Weighted cluster bounds for the t–J model on a chain with four-rings and three sites per cell at n = 7/9

Spin-½ electrons move on an infinite one-dimensional lattice with sites A, B and C in each cell, and the operators c are projected so that no site is doubly occupied. Each cell's bonds, with the far end's cell offset in brackets, are of four types:
  α: A–C
  β: B–C
  γ: A–A(1)
  δ: C–C(1)
Coordination numbers are 3 for A, 1 for B, and 4 for C.

  H = Σ_bonds [−t T_ij + J(S_i·S_j − (1/4) n_i n_j)],

with T_ij = Σ_σ (c†_iσ c_jσ + h.c.), n_i = n_i↑ + n_i↓ and S_i the spin at i. Here t = 1 and J = 0.5. There are n = 7/9 electrons per site, or 7/3 per cell, and e is the ground-state energy per site. How well do clusters of 2 to 10 sites bound e from below?

Bounds are rounded outwards (lower ones down, upper ones up), and levels are rounded down unless marked “about”; a tiny safety margin can shift even round values. Unless stated otherwise, gaps and percentages come from the printed numbers.

Single bonds. Sharing each site's terms equally among its bonds writes H − μ Σ n_i, with μ = 1.5, as a sum of two-site operators h.
  α, 1 per cell (1 = A, 2 = C): h = −T_12 + 0.5 S_1·S_2 − 0.125 n_1 n_2 − 0.5 n_1 − 0.375 n_2. With N = 0 to 2 electrons the lowest levels are 0, −0.4375 − 0.0625√257 ≥ −1.4395 and −1.375.
  β, 1 per cell (1 = B, 2 = C): h = −T_12 + 0.5 S_1·S_2 − 0.125 n_1 n_2 − 1.5 n_1 − 0.375 n_2. The levels are 0, −0.9375 − 0.0625√337 ≥ −2.0849 and −2.375.
  γ, 1 per cell (1 = A, 2 = A): h = −T_12 + 0.5 S_1·S_2 − 0.125 n_1 n_2 − 0.5(n_1 + n_2). The levels are 0, −1.5 and −1.5.
  δ, 1 per cell (1 = C, 2 = C): h = −T_12 + 0.5 S_1·S_2 − 0.125 n_1 n_2 − 0.375(n_1 + n_2). The levels are 0, −1.375 and −1.25.
A cell has ⟨Σ n_i⟩ = 7/3, so e ≥ [−1.4395 − 2.375 − 1.5 − 1.375 + 1.5 × 7/3]/3 ≥ −1.0632.

Upper bounds come from trial states. Uncorrelated sites, filled at random, have energy −49/486. A Fermi sea with one fixed spin direction on each site in a tripled cell (a net spin of 0.17 per site, densities that differ by up to 0.23 on equivalent sites) gives e ≤ −0.5001. Matrix-product states of bond dimension 16, 40 and 100 give e ≤ −0.6580, −0.6709 and −0.6758. A gap is the distance from a lower bound to −0.6758, relative to the energy −49/486 + 0.6758 ≈ 0.5750 gained over the uncorrelated sites.

Anderson's clusters. Averaging a ground state over the lattice's symmetries keeps its energy and gives equivalent terms equal means. So if a cluster operator h has the same total coefficient, for each type of term, as one cell of H − μ Σ n_i, then 3e − (7/3)μ = ⟨h⟩, which is at least the lowest level λ of h over all sectors of particle number and Sᶻ. Each bound has its own best μ, and a cluster's means refer to a mixture of the lowest states of h with the right density. Several clusters (I, II, …) may share h, and then their λ add. In equal sharing, each of them counts once for every symmetric copy that it has per cell. The table gives the lower bound on e when each total is shared equally, and when the shares are optimized. Sites are named by position, so B1 is site B of cell 1.
row | sites | shape | bonds | largest sector | equal weights | optimized | gap | seconds
(a) | A0 B0 C0; A0 C0 A1; A0 C0 C1 | path; path; path | 1α 1β; 1α 1γ; 1α 1δ | 6 | −1.0287 | −0.9723 | 52% | 0.1
(b) | A0 B0 C0; B0 C0 C1; A0 A1 A2 | path; path; path | 1α 1β; 1β 1δ; 2γ | 6 | −0.9885 | −0.9607 | 50% | 0.1
(c) | A0 C0 A1 C1; A0 B0 C0 A1 | 4-ring; path | 2α 1γ 1δ; 1α 1β 1γ | 12 | −0.9182 | −0.8547 | 31% | 0.1
(d) | A0 B0 C0 C1; A0 A1 C1 A2 | star; star | 1α 1β 1δ; 1α 2γ | 12 | −0.9146 | −0.8664 | 33% | 0.1
(e) | A0 B0 C0 A1 C1 | 4-ring, one dangling site | 2α 1β 1γ 1δ | 30 | −0.8191 | −0.8162 | 24% | <0.1
(f) | A0 B0 C0 A1 B1 C1 | 4-ring, two dangling sites | 2α 2β 1γ 1δ | 90 | −0.7916 | −0.7916 | 20% | <0.1
(g) | A0 C0 A1 B1 C1 C2 | 4-ring, two dangling sites | 2α 1β 1γ 2δ | 90 | −0.7987 | −0.7725 | 17% | 0.2
(h) | A0 C0 A1 B1 C1 A2 C2 | two 4-rings, one dangling site | 3α 1β 2γ 2δ | 210 | −0.7690 | −0.7444 | 12% | 0.3
(i) | A0 B0 C0 A1 B1 C1 A2 C2 | two 4-rings, two dangling sites | 3α 2β 2γ 2δ | 560 | −0.7660 | −0.7416 | 11% | 1
(j) | A0 C0 A1 B1 C1 A2 C2 A3 | two 4-rings, two dangling sites | 3α 1β 3γ 2δ | 560 | −0.7787 | −0.7372 | 11% | 1
(k) | A0 C0 A1 B1 C1 A2 C2 A3 C3 | three 4-rings, one dangling site | 4α 1β 3γ 3δ | 1680 | −0.7635 | −0.7272 | 8.9% | 3
(l) | A0 A1 C1 A2 B2 C2 A3 C3 A4 | two 4-rings, three dangling sites | 3α 1β 4γ 2δ | 1680 | −0.7662 | −0.7317 | 9.7% | 1
(m) | A0 C0 A1 B1 C1 A2 B2 C2 A3 C3 | three 4-rings, two dangling sites | 4α 2β 3γ 3δ | 4200 | −0.7396 | −0.7130 | 6.5% | 7
With equal weights (j) and (l) each lose to some smaller cluster. Optimized, (j) with 8 sites beats every equal-weight row.

Number the sites as listed, from 1. Row (b) has bonds α 13, β 23 in I, β 12, δ 23 in II and γ 12 23 in III. Its optimized weights, at μ = 1.99, round to
  h on I = −T_13 − 0.35 T_23 + 0.5 S_1·S_3 + 0.23 S_2·S_3 − 0.125 n_1 n_3 − 0.085 n_2 n_3 − 0.61 n_1 − 0.64 n_2 − 0.59 n_3.
  h on II = −0.65 T_12 − T_23 + 0.27 S_1·S_2 + 0.5 S_2·S_3 − 0.04 n_1 n_2 − 0.125 n_2 n_3 − 1.35 n_1 − 0.73 n_2 − 0.67 n_3.
  h on III = −(T_12 + T_23)/2 + 0.5(S_1·S_2 + S_2·S_3)/2 − 0.125(n_1 n_2 + n_2 n_3)/2 − 0.75(n_1 + n_3)/2 − 0.63 n_2.
With 0, 1, 2, … electrons the lowest levels are about 0.00, −1.66, −2.451, −2.449 on I; 0.00, −2.05, −3.320, −3.324 on II; 0.00, −1.22, −1.753, −1.755 on III. The proved minima give e ≥ [−2.4510 − 3.3243 − 1.7551 + 1.99 × 7/3]/3 ≥ −0.9624. A separate certificate, not shown, has less rounded coefficients, and its own minima over all particle numbers give −0.9607.

Row (e) has bonds α 13 45, β 23, γ 14, δ 35. Its optimized weights, at μ = 1.02, round to
  h = −0.6 T_13 − 0.4 T_45 − T_23 − T_14 − T_35 + 0.28 S_1·S_3 + 0.22 S_4·S_5 + 0.5 S_2·S_3 + 0.5 S_1·S_4 + 0.5 S_3·S_5 − 0.06 n_1 n_3 − 0.065 n_4 n_5 − 0.125 n_2 n_3 − 0.125 n_1 n_4 − 0.125 n_3 n_5 − 0.54 n_1 − 0.48 n_4 − 1.02 n_2 − 0.6 n_3 − 0.42 n_5.
The levels are about 0.00, −2.33, −3.99, −4.829, −4.828, −4.49. The proved minimum gives e ≥ [−4.8295 + 1.02 × 7/3]/3 = −0.8165. A separate certificate with less rounded coefficients gives −0.8162.

Row (g) has bonds α 12 35, β 45, γ 13, δ 25 56. Its optimized weights, at μ = 1.25, round to
  h = −0.35 T_12 − 0.65 T_35 − T_45 − T_13 − 0.62 T_25 − 0.38 T_56 + 0.08 S_1·S_2 + 0.42 S_3·S_5 + 0.5 S_4·S_5 + 0.5 S_1·S_3 + 0.18 S_2·S_5 + 0.32 S_5·S_6 − 0.19 n_1 n_2 + 0.065 n_3 n_5 − 0.125 n_4 n_5 − 0.125 n_1 n_3 + 0.31 n_2 n_5 − 0.435 n_5 n_6 − 0.49 n_1 − 0.76 n_3 − 1.25 n_4 − 0.61 n_2 − 0.86 n_5 + 0.22 n_6.
The levels are about 0.00, −2.43, −4.17, −5.05, −5.235, −5.232, −5.12. The proved minimum gives e ≥ [−5.2355 + 1.25 × 7/3]/3 ≥ −0.7730. A separate certificate with less rounded coefficients gives −0.7725.

Row (l) has bonds α 23 46 78, β 56, γ 12 24 47 79, δ 36 68. In its certificate, at μ = 0.99, h is the sum over rows of the coefficient times the average of the operators.
operators | equal share | mean at equal shares (uncertified) | optimized coefficient, rounded
T_ij on α bonds, total −1:
  T_23, T_78 | 2/3 | 0.36 | −0.4
  T_46 | 1/3 | 0.29 | −0.6
T_ij on γ bonds, total −1:
  T_12, T_79 | 1/2 | 0.29 | −0.24
  T_24, T_47 | 1/2 | 0.49 | −0.76
S_i·S_j on α bonds, total 0.5:
  S_2·S_3, S_7·S_8 | 2/3 | −0.19 | 0.13
  S_4·S_6 | 1/3 | −0.03 | 0.37
n_i n_j on α bonds, total −0.125:
  n_2 n_3, n_7 n_8 | 2/3 | 0.54 | −0.14
  n_4 n_6 | 1/3 | 0.37 | 0.015
S_i·S_j on γ bonds, total 0.5:
  S_1·S_2, S_7·S_9 | 1/2 | −0.31 | 0.11
  S_2·S_4, S_4·S_7 | 1/2 | −0.09 | 0.39
n_i n_j on γ bonds, total −0.125:
  n_1 n_2, n_7 n_9 | 1/2 | 0.65 | 0.01
  n_2 n_4, n_4 n_7 | 1/2 | 0.43 | −0.135
n_i on A, total −0.99:
  n_1, n_9 | 2/5 | 0.91 | −0.07
  n_2, n_7 | 2/5 | 0.74 | −0.44
  n_4 | 1/5 | 0.67 | −0.48
n_i on C, total −0.99:
  n_3, n_8 | 2/3 | 0.77 | −0.26
  n_6 | 1/3 | 0.59 | −0.73
The terms that leave no choice add −T_56 − (T_36 + T_68)/2 + 0.5 S_5·S_6 − 0.125 n_5 n_6 + 0.5(S_3·S_6 + S_6·S_8)/2 − 0.125(n_3 n_6 + n_6 n_8)/2 − 0.99 n_5.
The levels are about 0.00, −2.12, −3.29, −3.87, −4.22, −4.44, −4.506, −4.505, −4.43, −4.24. The proved minimum gives e ≥ [−4.5065 + 0.99 × 7/3]/3 ≥ −0.7322. A separate certificate with less rounded coefficients gives −0.7317. Equal weights let ⟨n_1⟩ exceed ⟨n_4⟩ by 0.24, and the optimum brings both to about 0.78.

Reweighting (l) gains 0.0345, or 38% of its gap at equal weights. By the unrounded bounds of separate runs, reweighting only n_i gives 36% of that gain, only S_i·S_j gives 21%, only T_ij gives 11% and only n_i n_j gives 4%. Reweighting all but n_i gives 73%, all but S_i·S_j gives 78%, all but T_ij gives 75% and all but n_i n_j gives over 99%.

The gap 0.0559 of (l) splits among the terms of H by the difference of their uncertified means:
term | coefficient per site | mean in the bound | in the best trial state | part of the gap
T_ij on α bonds | −1/3 | 0.31673 | 0.33727 | −0.0068
T_ij on β bonds | −1/3 | 0.39166 | 0.35191 | 0.0133
T_ij on δ bonds | −1/3 | 0.51507 | 0.38419 | 0.0436
S_i·S_j on β bonds | 1/6 | −0.31753 | −0.30184 | 0.0026
n_i n_j on β bonds | −1/24 | 0.55903 | 0.59134 | −0.0013
S_i·S_j on γ bonds | 1/6 | −0.24673 | −0.19848 | 0.0080
n_i n_j on γ bonds | −1/24 | 0.57002 | 0.52601 | 0.0018
S_i·S_j on δ bonds | 1/6 | −0.05455 | −0.07271 | −0.0030
n_i n_j on δ bonds | −1/24 | 0.39674 | 0.45439 | −0.0024
Three smaller terms, not listed, make up 0.0001.

Result: −0.7130 ≤ e ≤ −0.6758, a gap of 6.5%. The lower bound comes from row (m), by a separate certificate that is not shown. The best mean-field energy found, −0.5001, is too high by 0.1757 to 0.2129.